Overlapping pair projectors on a tree of eight sites

Each site has d states, and Pᵢⱼ projects two sites on the pair state (i,j) = Σₖ|kk⟩/√d. Enclose the lowest eigenvalue E₀ of
  (a) H = −4P₁₂ − 4P₂₃ − 3P₂₄ − 2P₄₅ − 4P₄₆ − 3P₆₇ − 2P₇₈, with d = 4
  (b) H = −2P₁₂ − 2P₂₃ − 4P₂₄ − 2P₄₅ − 3P₄₆ − 4P₆₇ − 2P₇₈, with d = 5
  (c) H = −P₁₂ − P₂₃ − 3P₂₄ − 3P₄₅ − 2P₄₆ − P₆₇ − P₇₈, with d = 5
  (d) H = −2P₁₂ − 2P₂₃ − 3P₂₄ − 3P₄₅ − 2P₄₆ − 2P₆₇ − P₇₈, with d = 5

Bounds, including intermediate ones, are rounded outwards (lower ones down, upper ones up). Percentages come from the rounded numbers as printed.

(a) Giving each term its own lowest eigenvalue, E₀ ≥ −22. Two projectors that share a site obey PP′P = P/d², so their ranges overlap by 1/d. Divide each bond's coupling into weights w for its two ends. Around one site, Σ wP is then at most the top eigenvalue of the Gram matrix with diagonal w and other entries √(ww′)/d. That matrix is diagonal plus rank one, so a number λ, no less than any w, is at least that eigenvalue if Σ w/(dλ − (d − 1)w) ≤ 1. Split −H into the left sides of
  4P₁₂ + 4P₂₃ + 2P₂₄ ≤ 5.31, as 4/9.24 + 4/9.24 + 2/15.24 ≤ 0.9971
  P₂₄ + 2P₄₅ + (5/2)P₄₆ ≤ 3, as 1/9 + 2/6 + 2.5/4.5 = 1
  (3/2)P₄₆ + (3/2)P₆₇ ≤ 1.875, as 1.5/3 + 1.5/3 = 1
  (3/2)P₆₇ + 2P₇₈ ≤ 2.25, as 1.5/4.5 + 2/3 = 1
So E₀ ≥ −12.435.

For an upper bound, take a + b with a = (1,2)(3,5)(4,6)(7,8), b = (1,5)(2,3)(4,6)(7,8). Two such products, drawn together, form loops, and overlap by d^(loops − pairs). Pᵢⱼ multiplies that by 1 if i and j are an odd number of steps apart on a loop, by 1/d if an even number, and by 1/d² if on different loops. So
  ⟨a|H|a⟩ = −(10 + 12/16) = −43/4
  ⟨a|b⟩ = 1/4, ⟨a|H|b⟩ = −(1/4)(14 + 8/16) = −29/8
  ⟨b|H|b⟩ = −(10 + 12/16) = −43/4
and ⟨H⟩ = [−43/4 + 2·(−29/8) − 43/4]/[1 + 2·(1/4) + 1] = −23/2 = −11.5.

Hence −12.435 ≤ E₀ ≤ −11.5, a gap of 9.2% of the trial energy's depth below the spectrum's mean (at −11/8).

(b) Term by term, E₀ ≥ −19. Split −H into the left sides of
  2P₁₂ + 2P₂₃ + 2P₂₄ ≤ 2.8, as 2/6 + 2/6 + 2/6 = 1
  2P₂₄ + 2P₄₅ + 2P₄₆ ≤ 2.8, as 2/6 + 2/6 + 2/6 = 1
  P₄₆ + (3/2)P₆₇ ≤ 1.6, as 1/4 + 1.5/2 = 1
  (5/2)P₆₇ + 2P₇₈ ≤ 2.77, as 2.5/3.85 + 2/5.85 ≤ 0.9913
So E₀ ≥ −9.97.

For an upper bound, take 2a + 2b + c with a = (1,2)(3,8)(4,5)(6,7), b = (1,5)(2,4)(3,8)(6,7), c = (1,8)(2,3)(4,5)(6,7). So
  ⟨a|H|a⟩ = −(8 + 11/25) = −211/25
  ⟨a|b⟩ = 1/5, ⟨a|H|b⟩ = −(1/5)(12 + 7/25) = −307/125
  ⟨a|c⟩ = 1/5, ⟨a|H|c⟩ = −(1/5)(10 + 9/25) = −259/125
  ⟨b|H|b⟩ = −(8 + 11/25) = −211/25
  ⟨b|c⟩ = 1/25, ⟨b|H|c⟩ = −(1/25)(14 + 5/25) = −71/125
  ⟨c|H|c⟩ = −(8 + 11/25) = −211/25
and ⟨H⟩ = [4·(−211/25) + 8·(−307/125) + 4·(−259/125) + 4·(−211/25) + 4·(−71/125) − 211/25]/[4 + 8·(1/5) + 4·(1/5) + 4 + 4·(1/25) + 1] ≤ −9.1840.

Hence −9.97 ≤ E₀ ≤ −9.1840, a gap of 9.3% of the trial energy's depth below the spectrum's mean (at −19/25).

(c) Term by term, E₀ ≥ −12. Split −H into the left sides of
  P₁₂ + P₂₃ + P₂₄ ≤ 1.4, as 1/3 + 1/3 + 1/3 = 1
  2P₂₄ + 3P₄₅ + 2P₄₆ ≤ 3.46, as 2/9.3 + 3/5.3 + 2/9.3 ≤ 0.9962
  P₆₇ + P₇₈ ≤ 1.2, as 1/2 + 1/2 = 1
So E₀ ≥ −6.06.

For an upper bound, take 2a + b + c with a = (1,2)(3,6)(4,5)(7,8), b = (1,5)(2,4)(3,6)(7,8), c = (1,6)(2,3)(4,5)(7,8). So
  ⟨a|H|a⟩ = −(5 + 7/25) = −132/25
  ⟨a|b⟩ = 1/5, ⟨a|H|b⟩ = −(1/5)(8 + 4/25) = −204/125
  ⟨a|c⟩ = 1/5, ⟨a|H|c⟩ = −(1/5)(6 + 6/25) = −156/125
  ⟨b|H|b⟩ = −(4 + 8/25) = −108/25
  ⟨b|c⟩ = 1/25, ⟨b|H|c⟩ = −(1/25)(11 + 1/25) = −276/625
  ⟨c|H|c⟩ = −(5 + 7/25) = −132/25
and ⟨H⟩ = [4·(−132/25) + 4·(−204/125) + 4·(−156/125) − 108/25 + 2·(−276/625) − 132/25]/[4 + 4·(1/5) + 4·(1/5) + 1 + 2·(1/25) + 1] = −5.615.

Hence −6.06 ≤ E₀ ≤ −5.615, a gap of 8.7% of the trial energy's depth below the spectrum's mean (at −12/25).

(d) Term by term, E₀ ≥ −15. Split −H into the left sides of
  2P₁₂ + 2P₂₃ + P₂₄ ≤ 2.51, as 2/4.55 + 2/4.55 + 1/8.55 ≤ 0.9961
  2P₂₄ + 3P₄₅ + (3/2)P₄₆ ≤ 3.35, as 2/8.75 + 3/4.75 + 1.5/10.75 ≤ 0.9997
  (1/2)P₄₆ + (1/2)P₆₇ ≤ 0.6, as 0.5/1 + 0.5/1 = 1
  (3/2)P₆₇ + P₇₈ ≤ 1.6, as 1.5/2 + 1/4 = 1
So E₀ ≥ −8.06.

For an upper bound, take a + b with a = (1,2)(3,8)(4,5)(6,7), b = (1,8)(2,3)(4,5)(6,7). So
  ⟨a|H|a⟩ = −(7 + 8/25) = −183/25
  ⟨a|b⟩ = 1/5, ⟨a|H|b⟩ = −(1/5)(9 + 6/25) = −231/125
  ⟨b|H|b⟩ = −(7 + 8/25) = −183/25
and ⟨H⟩ = [−183/25 + 2·(−231/125) − 183/25]/[1 + 2·(1/5) + 1] = −7.64.

Hence −8.06 ≤ E₀ ≤ −7.64, a gap of 6.0% of the trial energy's depth below the spectrum's mean (at −3/5).